The order of levels in a quadratic-plus-quartic potential in three dimensions

(a) A particle in three dimensions has H = −∇² + V with V = r⁴/4 + 2r² (ħ²/2m = 1). Let E(n, ℓ) be the level with n radial nodes and angular momentum ℓ ≥ 0. Place E(1, 0) among the nodeless levels E(0, ℓ).
(b) As in (a), with V = r⁴/4 + 9r².

Bounds are rounded outwards (lower ones down, upper ones up). Percentages come from the rounded numbers as printed.

(a) Sector ℓ = 0. Here ∇²ψ = ψ″ + 2ψ′/r, with weight r². The harmonic potential V₀ = 25r²/9 has levels eₙ = (5/3)(4n + 3). Since
  V − V₀ + 49/81 = r⁴/4 − 7r²/9 + 49/81 = (1/4)(r² − 14/9)² ≥ 0
min–max gives E(1, 0) ≥ 35/3 − 49/81 = 896/81.

Take φ = e^(−7r²/8) and the orthogonal χ = (r² − 6/7)φ. Matrix elements are taken as (g, Hh) = ∫(g′h′ + Vgh). Averaging over the normalized φ², ⟨rⁿ⁺²⟩/⟨rⁿ⟩ = 2(n + 3)/7, so ⟨r²⟩ = 6/7, ⟨r⁴⟩ = 60/49, ⟨r⁶⟩ = 120/49 and ⟨r⁸⟩ = 2160/343. Then
  (φ, Hφ) = ⟨r⁴/4 + 81r²/16⟩ = 15/49 + 243/56 = 1821/392
  (φ, Hχ) = ⟨r⁶/4 + 543r⁴/112 − 439r²/56⟩ = 30/49 + 8145/1372 − 1317/196 = −117/686
  (χ, Hχ) = ⟨r⁸/4 + 519r⁶/112 − 3037r⁴/196 + 2689r²/196⟩ = 540/343 + 7785/686 − 45555/2401 + 8067/686 = 13707/2401
  ‖χ‖² = ⟨r⁴ − 12r²/7 + 36/49⟩ = 60/49 − 72/49 + 36/49 = 24/49
The Ritz values solve (E − 1821/392)(E − 4569/392) = 4563/76832, so E(0, 0) ≤ 3195/392 − √((687/196)² + 4563/76832) < 4.64 and E(1, 0) ≤ 3195/392 + √((687/196)² + 4563/76832) < 11.67.

Sector ℓ = 1, where ψ = rf(r) times a harmonic and the weight is r⁴. The state f = e^(−ar²/2) has ⟨rⁿ⁺²⟩/⟨rⁿ⟩ = (n + 5)/(2a), and kinetic energy 5a/2. So ⟨H⟩ = 5a/2 + 35/(16a²) + 5/a, which has a minimum near a = 1.73, and a = 5/3 gives E(0, 1) ≤ 25/6 + 63/80 + 3 = 1909/240 < 7.96.

Sector ℓ = 3, where ψ = r³f(r) times a harmonic and the weight is r⁸. Here H ≥ inf U with U = V + div W − W² and div W = W′ + 8W/r. For W = 7r/4,
  div W = 63/4 and W² = 49r²/16
  U = r⁴/4 − 17r²/16 + 63/4
  U − 73/5 = r⁴/4 − 17r²/16 + 23/20 = (1/4)(r² − 17/8)² + 27/1280 ≥ 0
so E(0, 3) ≥ 73/5 = 14.6.

So E(0, 1) < E(1, 0) < E(0, 3), with 11.06 ≤ E(1, 0) ≤ 11.67, a width of 8.7% of its numerical height above E(0, 0). These bounds don't place E(0, 2). Numerically (uncertified), E(1, 0) ≈ 11.636, E(0, 0) ≈ 4.633, E(0, 1) ≈ 7.938, E(0, 2) ≈ 11.393 and E(0, 3) ≈ 14.982.

(b) Sector ℓ = 0. Here ∇²ψ = ψ″ + 2ψ′/r, with weight r². The harmonic potential V₀ = 961r²/100 has levels eₙ = (31/10)(4n + 3). Since
  V − V₀ + 3/8 = r⁴/4 − 61r²/100 + 3/8 = (1/4)(r² − 61/50)² + 29/10000 ≥ 0
min–max gives E(1, 0) ≥ 217/10 − 3/8 = 853/40.

Take φ = e^(−19r²/12) and the orthogonal χ = (r² − 9/19)φ. Averaging over the normalized φ², ⟨rⁿ⁺²⟩/⟨rⁿ⟩ = 3(n + 3)/19, so ⟨r²⟩ = 9/19, ⟨r⁴⟩ = 135/361, ⟨r⁶⟩ = 2835/6859 and ⟨r⁸⟩ = 76545/130321. Then
  (φ, Hφ) = ⟨r⁴/4 + 685r²/36⟩ = 135/1444 + 685/76 = 6575/722
  (φ, Hχ) = ⟨r⁶/4 + 6467r⁴/342 − 3499r²/228⟩ = 2835/27436 + 97005/13718 − 10497/1444 = −1299/13718
  (χ, Hχ) = ⟨r⁸/4 + 12853r⁶/684 − 132719r⁴/4332 + 20605r²/1444⟩ = 76545/521284 + 4048695/521284 − 5972355/521284 + 185445/27436 = 419085/130321
  ‖χ‖² = ⟨r⁴ − 18r²/19 + 81/361⟩ = 135/361 − 162/361 + 81/361 = 54/361
The Ritz values solve (E − 6575/722)(E − 46565/2166) = 187489/3127704, so E(0, 0) ≤ 33145/2166 − √((6710/1083)² + 187489/3127704) < 9.102 and E(1, 0) ≤ 33145/2166 + √((6710/1083)² + 187489/3127704) < 21.503.

Sector ℓ = 1, where ψ = rf(r) times a harmonic and the weight is r⁴. The state f = e^(−ar²/2) has ⟨rⁿ⁺²⟩/⟨rⁿ⟩ = (n + 5)/(2a), and kinetic energy 5a/2. So ⟨H⟩ = 5a/2 + 35/(16a²) + 45/(2a), which has a minimum near a = 3.09, and a = 3 gives E(0, 1) ≤ 15/2 + 35/144 + 15/2 = 2195/144 < 15.244.

Sector ℓ = 3, where ψ = r³f(r) times a harmonic and the weight is r⁸. Here H ≥ inf U with U = V + div W − W² and div W = W′ + 8W/r. For W = 25r/8,
  div W = 225/8 and W² = 625r²/64
  U = r⁴/4 − 49r²/64 + 225/8
  U − 55/2 = r⁴/4 − 49r²/64 + 5/8 = (1/4)(r² − 49/32)² + 159/4096 ≥ 0
so E(0, 3) ≥ 55/2 = 27.5.

So E(0, 1) < E(1, 0) < E(0, 3), with 21.325 ≤ E(1, 0) ≤ 21.503, a width of 1.4% of its numerical height above E(0, 0). These bounds don't place E(0, 2). Numerically (uncertified), E(1, 0) ≈ 21.4977, E(0, 0) ≈ 9.1016, E(0, 1) ≈ 15.2352, E(0, 2) ≈ 21.4198 and E(0, 3) ≈ 27.6544.